LiH³⁺ at a bond length of 0.6 in a trap: finding a lower bound with a short, complete proof

An electron moves around two fixed nuclei on the z axis: A, of charge 3, at z = −0.3, and B, of charge 1, at z = 0.3. Its distances are a from A, b from B and r from the origin. A harmonic trap of frequency 2.5 is centred on the origin. E is the ground-state energy. In atomic units, without the constant Coulomb energy between A and B,
  H = −∇²/2 + V, with V = −3/a − 1/b + 25r²/8.
A large variational calculation gives a computed E, which guides the searches but is not used in the proofs. The task is to prove a lower bound without a basis set, and to find an upper bound.

Use the prolate spheroidal coordinates λ = 5(a + b)/3 and μ = 5(a − b)/3, and let p = λ² − μ², so that λ ≥ 1, −1 ≤ μ ≤ 1 and V = 9(−1 + λ² + μ²)/32 − 40λ/(3p) + 20μ/(3p). The lowest state is unique and has no nodes, so it is a function of λ and μ. With Δ = ∇²,
  |∇λ|² = 100(λ² − 1)/(9p), |∇μ|² = 100(1 − μ²)/(9p), ∇λ·∇μ = 0, Δλ = 200λ/(9p), Δμ = −200μ/(9p).

The local energy of φ = exp(−S) is
  W = Hφ/φ = V + ΔS/2 − |∇S|²/2.
For any state ψ of this form, integration by parts gives ⟨ψ|H − W|ψ⟩ = ∫|∇ψ − ψ∇φ/φ|²/2 ≥ 0, so E ≥ inf W (Barta's inequality). Here S must be finite inside the region. It may have cusps, but no kink across a surface, which would add a delta function to W. To be checked by hand, the proof must be short, so allow at most 20 terms in the numerator of W minus a constant, as one fraction in λ and μ. Limits are for ε → 0⁺. Proved bounds are rounded outwards.

A beam search adds simple terms to S one at a time, within that limit, with constants sized from the variational calculation. At each step it keeps up to three forms of S, judged by their gap to the computed E and the length of the numerator, and in all it tries about 55. The steps below retrace the start of the winning form, and show in hindsight that all but the last fall short of the final bound. Each new term is compared with others that are picked afterwards, from those that do clearly worse, or from the best few of those that are too long for the search.

Start with S = αλ + βμ, for which
  W = −50α²(λ² − 1)/(9p) − 50β²(1 − μ²)/(9p) + 9(−1 + λ² + μ²)/32 + 20(5α − 6)λ/(9p) + 20(3 − 5β)μ/(9p).
A search over simple configurations finds a few that bound inf W from above.
  At λ = 1, μ = ε − 1 (at A), εW tends to C₁ = 50α/9 + 50β/9 − 10, which must not be negative.
  At λ = 1 + ε, μ = 1 (at B), εW tends to C₂ = 50α/9 − 50β/9 − 10/3, which must not be negative.
  At λ = 2, μ = 1 (on the axis, 0.30 from B), W is W₁ = −50α²/9 + 200α/27 − 100β/27 − 133/24.
So inf W ≤ W₁ + 11C₁/12 + C₂/4 = −50α²/9 + 125α/9 − 373/24 = −247/36 − 25(4α − 5)²/72. Whatever the coefficients, that is at most −6.8.

Some candidates for a term γf, with all the coefficients optimized (computed):
  f | terms in the numerator | best γ | inf W
  ln(4 − μ) | 16 | 3.0 | −5.71
  ln(3 + λ²μ²) | 25 | −0.15 | −6.38
  μ²/λ² | 15 | −0.25 | −7.08
  ln(λ² + μ²) | 23 | −0.16 | −6.35
The winning form has f = ln(4 − μ), for which Δf = (200μ/(4 − μ) − 100(1 − μ²)/(4 − μ)²)/(9p), so that S = αλ + βμ + γ ln(4 − μ).
The winning form has one more term, λ², which raises inf W to about −5.246 (computed). But no short proof is found beyond this step, so stop here.
This step's optimum has α ≈ 1.07, β ≈ 1.40 and γ ≈ 3.00. To leave room to round the coefficients, aim for E ≥ −5.8.

Round the coefficients to fractions one at a time, optimizing the rest again. Repeat with larger denominators, and keep the shortest proof found. With S = 1.1λ + 1.4μ + 3 ln(4 − μ),
  p(V + 5.8) = −40λ/3 + 883λ²/160 + 9λ⁴/32 + 20μ/3 − 883μ²/160 − 9μ⁴/32
  pΔS/2 = 110λ/9 − 140μ/9 + 100μ/(3(4 − μ)) − 50(1 − μ²)/(3(4 − μ)²)
  p|∇S|²/2 = 121(λ² − 1)/18 + 50(1 − μ²)(1.4 − 3/(4 − μ))²/9
The variables separate, as p(W + 5.8) = F + G with
  F = 121/18 − 10λ/9 − 1733λ²/1440 + 9λ⁴/32
  G = −80μ/9 − 883μ²/160 − 9μ⁴/32 + 100μ/(3(4 − μ)) − 50(1 − μ²)/(3(4 − μ)²) − 50(1 − μ²)(1.4 − 3/(4 − μ))²/9
Numerically, F is lowest near λ = 1.65, at 3.70, and G near μ = 1.00, at −3.58. As p > 0, it is enough to prove F ≥ 3.64 and G ≥ −3.64.
Clearing the denominators of F,
  N = 7200(F − 3.64) = 22192 − 8000λ − 8665λ² + 2025λ⁴
Put λ = 1 + w, with w ≥ 0. Then
  N = 7552 − 17230w + 3485w² + 8100w³ + 2025w⁴
Rounding each coefficient down gives N ≥ 10Q, where
  Q = 755 − 1730w + 348w² + 810w³ + 202w⁴
    Its terms come closest to cancelling near w = 0.67, so try simple squares, including some that are small there, and choose among them by linear programming:
    = 5(2 − 3w)²(35 + 18w) + 40(1 − 2w²)² + 15 + 10w + 13w² + 42w⁴
Clearing the denominators of G,
  M = 7200(4 − μ)²(3.64 + G) = 28928 + 17536μ − 25552μ² − 37320μ³ + 6265μ⁴ + 16200μ⁵ − 2025μ⁶
Put μ = 1 − 2v, with 0 ≤ v ≤ 1. Then
  M = 4032 + 103236v + 126812v² − 873920v³ + 910240v⁴ − 129600v⁵ − 129600v⁶
Rounding each coefficient down gives M ≥ 10R, where
  R = 403 + 10300v + 12600v² − 87400v³ + 91000v⁴ − 13000v⁵ − 13000v⁶ = 400(1 + 23v⁵)(1 − v) + 10700v(1 − v)² + 200v²(1 − v)³(170 + 19v) + 3 + 100v³ + 400v⁴ + 400v⁵
In the final forms, every term is a product of squares and of factors that are nonnegative in the allowed ranges, so W ≥ −5.8 everywhere, and E ≥ −5.8.

For an upper bound, try ψ = P exp(−S), with S = αλ and P a polynomial. With the parameters optimized (computed), a constant polynomial gives −4.379.
For one more term in it, 11 candidates are tried. The best, and a few of those that do clearly worse, would give:
  μ: −5.061
  λ: −4.419
  λ²μ²: −4.381
Keep μ.
The other 10 are tried for the next term, and are listed in the same way:
  λ: −5.061
  λμ²: −5.151
  μ²: −5.167
  λμ: −5.061
Keep μ².

Take S = 7λ/6 and P = 3 − 2μ + μ². By the variational principle E ≤ ⟨WP² + |∇P|²/2⟩/⟨P²⟩, where ⟨X⟩ is the mean of X with weight exp(−2S). Here
  W = V + ΔS/2 − |∇S|²/2 = 1225/(162p) − 9/32 − 10λ/(27p) + 20μ/(3p) − 1225λ²/(162p) + 9λ²/32 + 9μ²/32
  P² = 9 − 12μ + 10μ² − 4μ³ + μ⁴
  |∇P|²/2 = 200(1 − 2μ + 2μ³ − μ⁴)/(9p)
The volume element is proportional to λ² − μ², with μ from −1 to 1 and λ from 1 to ∞. Every integrand is then a polynomial times exp(−kλ), and the integrals Aₙ of λⁿ exp(−kλ) obey Aₙ = A₀ + nAₙ₋₁/k.
With the exact means, ⟨P²⟩ = 8356/695 and ⟨WP² + |∇P|²/2⟩ ≈ −62.071, which proves E ≤ −5.162.

Together, −5.8 ≤ E ≤ −5.162, a window of 0.638.